Seven quantum particles joined as a network of 10 bonds: bounds from springs

Seven distinguishable particles of mass 1 move in the three-dimensional continuum at zero total momentum. They are bonded along 12, 13, 14, 23, 24, 26, 34, 36, 37, 57, and H = Σpᵢ²/2mᵢ + Σ_bonds v(r), with ħ = 1. Bound the ground-state energy E for v = −1/r and v = r.

Bounds are rounded outwards (lower ones down, upper ones up), and the constants in their formulas in the safe direction; error margins can move even an exact value by one in its last digit. Percentages come from the printed numbers.

If the kinetic energy is at least Σap², with each p conjugate to its bond, then E is at least the sum of the lowest levels e(a) of ap² + v. The naive split divides each particle's 1/2m equally among its bonds. Any springs kr²/2 on the bonds give a split that wastes nothing: if their ground state has ⟨r²⟩ = (3/2)D on a bond, then a = kD²/2 and p = Σₗ⟨rₗ·r⟩pₗ/⟨r²⟩ (optimized Hall–Post). In the tables D, a and e are rounded down in turn, and sums count each bond of a row. For k = 1 the normal modes' z = ω² solve (z − 2)(z − 4)(z − 5)(z³ − 9z² + 19z − 7) = 0, and are 0.466, 2, 2.48, 4, 5, 6.05, so Σω = ΣD ≈ 10.37.
bonds | naive a | D | a
12, 24 | 1/6 + 1/8 = 7/24 | 0.96413 | 0.46477
13, 34 | 1/6 + 1/10 = 4/15 | 0.94316 | 0.44477
14 | 1/6 + 1/6 = 1/3 | 0.99999 | 0.49999
23 | 1/8 + 1/10 = 9/40 | 0.87345 | 0.38145
26 | 1/8 + 1/4 = 3/8 | 1.06768 | 0.56997
36 | 1/10 + 1/4 = 7/20 | 1.04671 | 0.54780
37 | 1/10 + 1/4 = 7/20 | 1.21317 | 0.73589
57 | 1/2 + 1/4 = 3/4 | 1.35284 | 0.91508

For v = −1/r, scaling gives e(a) = −0.25/a. The best springs obey k ∝ 1/D^(3/2), solved by iteration (0.06 s) and rounded.
bond | naive e | e at k = 1 | tuned k | D | a | e
12 (×2) | −0.8572 | −0.5380 | 0.87 | 1.0380 | 0.4686 | −0.5336
13 (×2) | −0.9375 | −0.5621 | 0.89 | 1.0235 | 0.4661 | −0.5364
14 | −0.7500 | −0.5001 | 0.81 | 1.0878 | 0.4792 | −0.5218
23 | −1.1112 | −0.6554 | 1 | 0.9459 | 0.4473 | −0.5590
26 | −0.6667 | −0.4387 | 0.62 | 1.3037 | 0.5268 | −0.4746
36 | −0.7143 | −0.4564 | 0.63 | 1.2889 | 0.5232 | −0.4779
37 | −0.7143 | −0.3398 | 0.27 | 2.2659 | 0.6931 | −0.3607
57 | −0.3334 | −0.2733 | 0.13 | 3.6610 | 0.8711 | −0.2870
Summing over bonds gives E ≥ −7.8793 (naive), −4.8639 (k = 1) and −4.8210 (tuned k). Parabolas α + 0.122 kr²/2 that touch v lie above it, so envelope theory gives Σα + (3/2)Σω ≤ −6.4189 + 12.2450 × √0.122, and E ≤ −2.1419. A Gaussian with variances sD has ⟨H⟩ ≤ 3.0613/s − 7.0775/√s, so E ≤ −4.0906 at s = 0.748. Write it as exp(−ρ²/4s). Any function of this hyperradius ρ sees at most −0.68029∇² − 28.755/ρ in 18 dimensions, the operator that reproduces those terms, so E ≤ −4.2056.
Thus −4.8210 ≤ E ≤ −4.2056. Relative to the best upper bound, the three splits fall short by 87%, 16% and 15%, and the envelope misses by 49%. Tuning the springs closes 7% of the gap left at k = 1.

For v = r, scaling gives e(a) ≥ 2.3381 a^(1/3). The best springs obey k ∝ 1/√D, solved by iteration (0.07 s) and rounded.
bond | naive e | e at k = 1 | tuned k | D | a | e
12 (×2) | 1.550 | 1.81110 | 0.95 | 0.98910 | 0.46470 | 1.81100
13 (×2) | 1.504 | 1.78473 | 0.96 | 0.96753 | 0.44933 | 1.79081
14 | 1.621 | 1.85573 | 0.93 | 1.03005 | 0.49336 | 1.84749
23 | 1.422 | 1.69567 | 1 | 0.89333 | 0.39901 | 1.72130
26 | 1.686 | 1.93856 | 0.89 | 1.12085 | 0.55905 | 1.92610
36 | 1.647 | 1.91309 | 0.9 | 1.09862 | 0.54313 | 1.90764
37 | 1.647 | 2.11089 | 0.82 | 1.33342 | 0.72898 | 2.10427
57 | 2.124 | 2.26994 | 0.76 | 1.54818 | 0.91080 | 2.26640
Summing over bonds gives E ≥ 16.255 (naive), 18.97554 (k = 1) and 18.97682 (tuned k). Parabolas α + 0.823 kr²/2 that touch v lie above it, so envelope theory gives Σα + (3/2)Σω ≤ 6.704 + 14.767 × √0.823, and E ≤ 20.101. A Gaussian with variances sD has ⟨H⟩ ≤ 3.6918/s + 16.632 √s, so E ≤ 19.032 at s = 0.582. Functions of its hyperradius see at most −0.82040∇² + 3.9750 ρ in 18 dimensions, so E ≤ 19.020.
Thus 18.97682 ≤ E ≤ 19.020. Relative to the best upper bound, the three splits fall short by 15%, 0.23% and 0.23%, and the envelope misses by 5.7%. Tuning the springs closes 3% of the gap left at k = 1.